Adding strictly correlated electrons to 5 sites of a square lattice

A finite lattice model has any number of electrons, at most two per site. The sites are A (1,0), B (0,1), C (1,1), D (0,2), E (1,2):

    A
  B C
  D E

The Coulomb pair energy 120/r is rounded to w = 120, 85, 60, 54 at squared distances r² = 1, 2, 4, 5. A pair on one site has w = 360. For 0 ≤ x ≤ 1 the mean occupations are ρ = A 1.1, B 0.2 + x, C 1.8, D x, E 1.9. A plan is a mixture of configurations (lists of occupied sites) with these means, and V(x) is the least mean repulsion of any plan.

The pair energies are
    A   B   C   D   E
A 360  85 120  54  60
B     360 120 120  85
C         360  85 120
D             360 120
E                 360

Lower bounds. For a potential u on the sites, let c be the least of repulsion minus summed u over the 243 configurations. Averaging over a plan gives V(x) ≥ c + Σ u_i ρ_i(x), a line of slope u_B + u_D. Each u below is optimal at the stated x, and a configuration that attains c is in brackets.
1. At x = 0, u = (685, 460, 805, 394, 710) has c = 1900 − 4055 = −2155 (AABCEE) and Σuρ = 3643.5 + 854x, so V ≥ 1488.5 + 854x.
2. At x = 1, u = (774, 890, 960, 623, 865) has c = 2720 − 6018 = −3298 (AABBCEE) and Σuρ = 4400.9 + 1513x, so V ≥ 1102.9 + 1513x.
3. Lines 1 and 2 cross at x ≈ 0.59, where u = (739, 615, 925, 584, 865) has c = 2453 − 5332 = −2879 (AABCDEE) and Σuρ = 4244.4 + 1199x, so V ≥ 1365.4 + 1199x.
4. Lines 1 and 3 cross at x ≈ 0.36, where u = (685, 495, 840, 464, 780) has c = 1900 − 4265 = −2365 (AABCEE) and Σuρ = 3846.5 + 959x, so V ≥ 1481.5 + 959x.
5. Lines 2 and 3 cross at x ≈ 0.84, where u = (739, 820, 925, 584, 865) has c = 2453 − 5537 = −3084 (AABCDEE) and Σuρ = 4285.4 + 1404x, so V ≥ 1201.4 + 1404x.
6. Lines 1 and 4 cross at x ≈ 0.07, where u = (685, 495, 840, 429, 745) has c = 1900 − 4195 = −2295 (AABCEE) and Σuρ = 3780 + 924x, so V ≥ 1485 + 924x.
7. Lines 3 and 4 cross at x ≈ 0.48, where u = (685, 530, 840, 499, 780) has c = 1900 − 4300 = −2400 (AABCEE) and Σuρ = 3853.5 + 1029x, so V ≥ 1453.5 + 1029x.
8. Lines 2 and 5 cross at x ≈ 0.90, where u = (770, 886, 956, 619, 865) has c = 2720 − 5998 = −3278 (AABBCEE) and Σuρ = 4388.5 + 1505x, so V ≥ 1110.5 + 1505x.
9. Lines 3 and 7 cross at x ≈ 0.52, where u = (739, 584, 894, 553, 834) has c = 2453 − 5177 = −2724 (AABCDEE) and Σuρ = 4123.5 + 1137x, so V ≥ 1399.5 + 1137x.

Upper bounds. At both ends, and wherever the highest line changes, a plan attains it:
x = 0: 0.7 ACCEE + 0.1 AACEE + 0.1 ABCCE + 0.1 ABCEE costs 0.7·1560 + 0.1·1440 + 0.1·1310 + 0.1·1215 = 1488.5.
Lines 1 and 6, x = 3.5/70 = 0.05: 0.7 ACCEE + 0.1 AABCEE + 0.1 ABCEE + 0.05 ABCCE + 0.05 ACCDE costs 0.7·1560 + 0.1·1900 + 0.1·1215 + 0.05·1310 + 0.05·1244 = 1531.2.
Lines 6 and 4, x = 3.5/35 = 0.1: 0.6 ACCEE + 0.1 AABCEE + 0.1 ABCCEE + 0.1 ABCEE + 0.1 ACCDE costs 0.6·1560 + 0.1·1900 + 0.1·2055 + 0.1·1215 + 0.1·1244 = 1577.4.
Lines 4 and 7, x = 28/70 = 0.4: 0.4 ABCCEE + 0.3 ACCDEE + 0.1 AABCEE + 0.1 ABCEE + 0.1 ACCDE costs 0.4·2055 + 0.3·2024 + 0.1·1900 + 0.1·1215 + 0.1·1244 = 1865.1.
Lines 7 and 9, x = 54/108 = 0.5: 0.4 ABCCEE + 0.3 ACCDEE + 0.1 AABCEE + 0.1 ABCCDE + 0.1 ABCDEE costs 0.4·2055 + 0.3·2024 + 0.1·1900 + 0.1·1774 + 0.1·1714 = 1968.
Lines 9 and 3, x = 34.1/62 = 0.55: 0.45 ABCCEE + 0.25 ACCDEE + 0.1 AABCDEE + 0.1 ABCCDE + 0.1 ABCDEE costs 0.45·2055 + 0.25·2024 + 0.1·2453 + 0.1·1774 + 0.1·1714 = 2024.85.
Lines 3 and 5, x = 164/205 = 0.8: 0.5 ABCCDEE + 0.2 ABCCEE + 0.1 AABCDEE + 0.1 ABCCDE + 0.1 ABCDEE costs 0.5·2639 + 0.2·2055 + 0.1·2453 + 0.1·1774 + 0.1·1714 = 2324.6.
Lines 5 and 8, x = 90.9/101 = 0.9: 0.7 ABCCDEE + 0.1 AABCDEE + 0.1 ABBCEE + 0.1 ABCCDE costs 0.7·2639 + 0.1·2453 + 0.1·1950 + 0.1·1774 = 2465.
Lines 8 and 2, x = 7.6/8 = 0.95: 0.7 ABCCDEE + 0.1 ABBCDEE + 0.1 ABCCDE + 0.05 AABBCEE + 0.05 AABCDEE costs 0.7·2639 + 0.1·2569 + 0.1·1774 + 0.05·2720 + 0.05·2453 = 2540.25.
x = 1: 0.7 ABCCDEE + 0.1 AABCDEE + 0.1 ABBCCDE + 0.1 ABBCDEE costs 0.7·2639 + 0.1·2453 + 0.1·2664 + 0.1·2569 = 2615.9.
Mixing neighbouring plans attains it in between, so V is exact throughout. Its greatest sag below its end-to-end chord is 84.2, and relative to that the largest gap was 94% with 2 lines, 36% with 3, 8.8% with 4, 7.0% with 5 or 6 and 2.3% with 7 or 8.

At a kink two potentials are optimal, so their difference stops a combination of counts n from fluctuating:
x | slope | in every optimal plan
0.05 | 854 → 924 | n(BCDE) = 4
0.1 | 924 → 959 | n(DE) = 2
0.4 | 959 → 1029 | n(BD) = 1
0.5 | 1029 → 1137 | n(ABCDE) = 6
0.55 | 1137 → 1199 | n(BCDE) = 5
0.8 | 1199 → 1404 | n(B) = 1
0.9 | 1404 → 1505 | 66n(B) + 35n(D) + 31n(AC) = 194, and also n(BD) = 2
0.95 | 1505 → 1513 | n(ABCD) = 5
For any bias b between 1199 and 1404, V(x) − bx is least at x = 0.8. Of the slope's overall rise of 659, the kink where the total number is sharp carries 108 at x = 0.5 (six electrons).